Delsarte–Yudin bounds for 65 axes on ℝP¹² with the image-screened repulsion 1/r − 1/√(r² + 1)

N = 65 undirected axes in ℝ¹³ act as classical particles. Two at an angle θ have the distance r = sin θ. The energy E sums 1/r − 1/√(r² + 1) over all 2080 pairs, and E₀ is its minimum.

Bounds are rounded outwards (lower ones down, upper ones up). Gaps come from the printed bounds.

Write 1/r − 1/√(r² + 1) as f(t), with t = cos²θ. The zonal polynomials of ℝP¹² are P₁ = (13t − 1)/12, P₂ = (85t² − 30t + 1)/56, P₃ = (2261t³ − 1615t² + 255t − 5)/896, P₄ = (10925t⁴ − 12236t³ + 3990t² − 380t + 5)/2304, … By the addition theorem, each structure factor S_k = 1 + (2/65) Σ_pairs P_k(t) is a sum of squares. For h = Σ c_k P_k,
E = 2112.5 c₀ − 32.5 h(1) + Σ_pairs (f − h) + 32.5 Σ_(k≥1) c_k S_k,
so E₀ ≥ 2112.5 c₀ − 32.5 h(1) if h ≤ f and c₁, c₂, … ≥ 0.

Where should h touch f? The uniform moments are ⟨t^j⟩ = 1/13, 1/65, … If S₁ to S_m vanished, a particle's 64 partners would have Σ t^j = 65⟨t^j⟩ − 1 = 4, 0, … up to j = m. Rule m, the Gauss or Radau quadrature for these sums, puts w partners at each root t of a polynomial. As f's derivatives are nonnegative, its Hermite interpolant there is an h ≤ f. Each has c_k ≥ 0, and proves E₀ ≥ 32.5 Σ w f. The last column is the rule's own 1 + Σ w P_(m+1)(t), which no real configuration can make negative. All entries are calculated from the unrounded t and w.
m | polynomial | t (w) | f(t) | lower bound | S_(m+1)
1 | 16t − 1 | 1/16 (64) | 0.3144 | 653.898 | 0.38
At m = 2, the rule has a root outside (0, 1). Rule 1 has S₃ = 1.4, S₄ = 0.83, S₅ = 1.1, S₆ = 0.98, S₇ = 1.0, and nothing negative up to k = 12, so by duality those degrees add nothing.

The tangent at t = 0.06 is, to 6 decimals,
h = 0.313463 + 0.363588(t − 0.06)
= 0.291648 + 0.363588t
= 0.319616 + 0.335619 P₁.
Here f − h = (t − 0.06)² f⁽²⁾(ξ)/2 ≥ 0, h(1) = 0.655235 and E₀ ≥ 653.89.

The best of 1000 numerical descents has, numerically, 65 inequivalent sites, with t from 2×10⁻⁵ to 0.150. Its verified energy gives 653.898 ≤ E₀ ≤ 654.592. Random positions average 675.09, so the correlation energy (the amount that the upper bound saves) is 20.50. Relative to the correlation energy, the gap is 3.4% at degree 1.

Of the remaining gap of 0.694, Σ (f − h) supplies 99.1% (all shares are uncertified, and from unrounded values). Here the trial's pairs are assigned to the relaxed optimum's nearest shell in t:
r | partners, relaxed | partners, trial | share of gap
0.968 | 64.0 | 64 | 99.1%
The S_k supply 0.9%. Forbidding P_k at degree 1 adds the last column to the relative gap. A 0 means zero within the solvers' tolerance.
k | c_k | relaxed S_k | trial S_k | share of gap | loss
1 | 0.337 | 0 | 0.00058 | 0.9% | 218%

No slack term can exceed the gap, so a ground state has every r ≥ 0.45 (by interval bounds on the last f − h; the trial's least is 0.922) and S₁ ≤ 0.694/(32.5c₁) ≤ 0.064.